Enclosing the natural occupation numbers of 4-(dimethylamino)pyridine

4-(Dimethylamino)pyridine, C₇H₁₀N₂, has the SMILES CN(C)c1ccncc1, whose order numbers its heavy atoms. Its heavy atoms are held planar, with these (x, y, z) in Å and their images under x → −x and y → −y: C1 (0, −1.26, 1.85), N2 (0, 0, 1.12), C4 (0, 0, −0.25), C5 (0, 1.20, −1.00), C6 (0, 1.13, −2.39), N7 (0, 0, −3.11), H on C1 (−0.89, −1.86, 1.62), H on C1 (0, −1.05, 2.92). The other hydrogens lie on the outer bisectors, with C–H = 1.09 Å. π means odd in x. Ĥ is the Coulomb Hamiltonian of 8 of its 12 valence π electrons (58 electrons in all are frozen) in 8 orbitals: π₃² π₄² π₅² π₆² of Hartree–Fock (RHF) in 6-31G, and the lowest 4 of the 5 virtual π combinations closest to the STO-3G space. Its rounded integrals define a finite-basis problem, not the continuum one. Energies are in mEh, with totals counted from E(RHF) = −379.616 Eh. The Fock levels are π₃ −532 (22% on N7), π₄ −435 (27% on N2), π₅ −344 (27% each on C5 and C9), π₆ −303 (33% on N2), π₇ 223 (36% on C4), π₈ 230 (27% each on C6 and C8), π₉ 445 (19% on C4) and π₁₀ 640 (53% on H). Percentages are uncertified weights of orbitals on atoms (all H together) and, below, of vectors in excitations i → a of the RHF determinant (only the largest are listed).

ψ is the lowest of 900 ¹A₁ states (in C₂v), and n₁ ≥ … ≥ n₈ are the eigenvalues of its spin-summed one-electron density matrix. Given sharp floors L under its energy and β under the next level, bound them from the energies E and occupations of trial states φ: Ritz vectors in the Hartree–Fock determinant's Krylov spaces. Bounds are rounded outwards. Widths are taken from the printed bounds; other table entries, intermediate steps and diagnostics use unrounded values.

As an exception, sums of occupations come from their rounded bounds. The margin (±) from Weyl's inequality is rounded up.

The second ¹A₁ level (72% π₆ → π₇), rounded down, is β = 252. A verified Cholesky factorization of Ĥ − β plus a rank-one term proves that only ψ lies below it (this step needs the whole matrix, and is not timed below). A converged Temple bound gives L ≈ −68.7644995. By Eckart, the angle between φ and ψ has sin²θ ≤ (E − L)/(β − L). Half of any orbital's occupation is a probability, sin²α, and no measurement separates two states by more than their angle, so α moves by at most θ. By min–max this holds for each n_k.

Krylov 4 lies 0.67953 above L, so θ ≤ arcsin √(0.67953/320.764) ≈ 0.04605. Its n₅ = 0.0776 has α = 0.1982, so ψ's lies between 2 sin²(0.1982 − θ) and 2 sin²(0.1982 + θ), in [0.045, 0.117]. Its n₄ = 1.9251 has α = 1.3760, so ψ's lies between 2 sin²(1.3760 − θ) and 2 sin²(1.3760 + θ), in [1.886, 1.957]. Weyl's inequality with the trace distance gives only n₅ = 0.0776 ± 0.0921, which does not even prove it positive. The last column divides by the uncertified true n₅ = 0.0800.
φ | dimension | ms to find φ | E − L | θ ≤ | true θ (uncertified) | n₄ of φ | of ψ | n₅ of φ | of ψ | width/n₅
RHF | 1 | <0.1 | 68.8 | 0.482 | 0.31 | 2 | [1.571, 2] | 0 | [0, 0.429] | 5.4
Krylov 2 | 2 | 0.9 | 10.9 | 0.186 | 0.13 | 1.9557 | [1.784, 2] | 0.0466 | [0, 0.221] | 2.8
Krylov 4 | 4 | 2 | 0.680 | 0.0461 | 0.034 | 1.9251 | [1.886, 1.957] | 0.0776 | [0.045, 0.117] | 0.90
Krylov 6 | 6 | 3 | 0.0859 | 0.0164 | 0.014 | 1.9214 | [1.908, 1.934] | 0.0809 | [0.068, 0.095] | 0.34
Krylov 8 | 8 | 4 | 0.0120 | 0.00611 | 0.0045 | 1.9217 | [1.9169, 1.9265] | 0.0803 | [0.0755, 0.0852] | 0.12
Krylov 12 | 12 | 5 | 0.000155 | 0.000695 | 0.00053 | 1.9221 | [1.9215, 1.9227] | 0.0800 | [0.0794, 0.0806] | 0.015

With Krylov 12's θ ≤ 0.000695:
occupation | φ's natural orbital | in φ | α | in ψ
n₁ | 64% π₄ | 1.99748 | 1.53528 | [1.99737, 1.99758]
n₂ | 84% π₃ | 1.96661 | 1.44123 | [1.96625, 1.96697]
n₃ | 60% π₆ | 1.92373 | 1.37426 | [1.9232, 1.9243]
n₄ | 100% π₅ | 1.92207 | 1.37209 | [1.9215, 1.9227]
n₅ | 100% π₈ | 0.08000 | 0.20136 | [0.0794, 0.0806]
n₆ | 97% π₇ | 0.07764 | 0.19833 | [0.0771, 0.0782]
n₇ | 97% π₉ | 0.03205 | 0.12693 | [0.03170, 0.03240]
n₈ | 100% π₁₀ | 0.00042 | 0.01443 | [0.000377, 0.000458]

The weak occupations, from n₅ on, add up to [0.1885, 0.1917], while 8 less the others gives [0.1884, 0.1917]. Between 0.02 and 1.98, a common rule for choosing active orbitals, lie n₂ to n₇, and provably no others. Lowering L by 0.1 would widen n₅ to [0.066, 0.095], by 1 to [0.042, 0.130] and by 10 to [0.001, 0.270].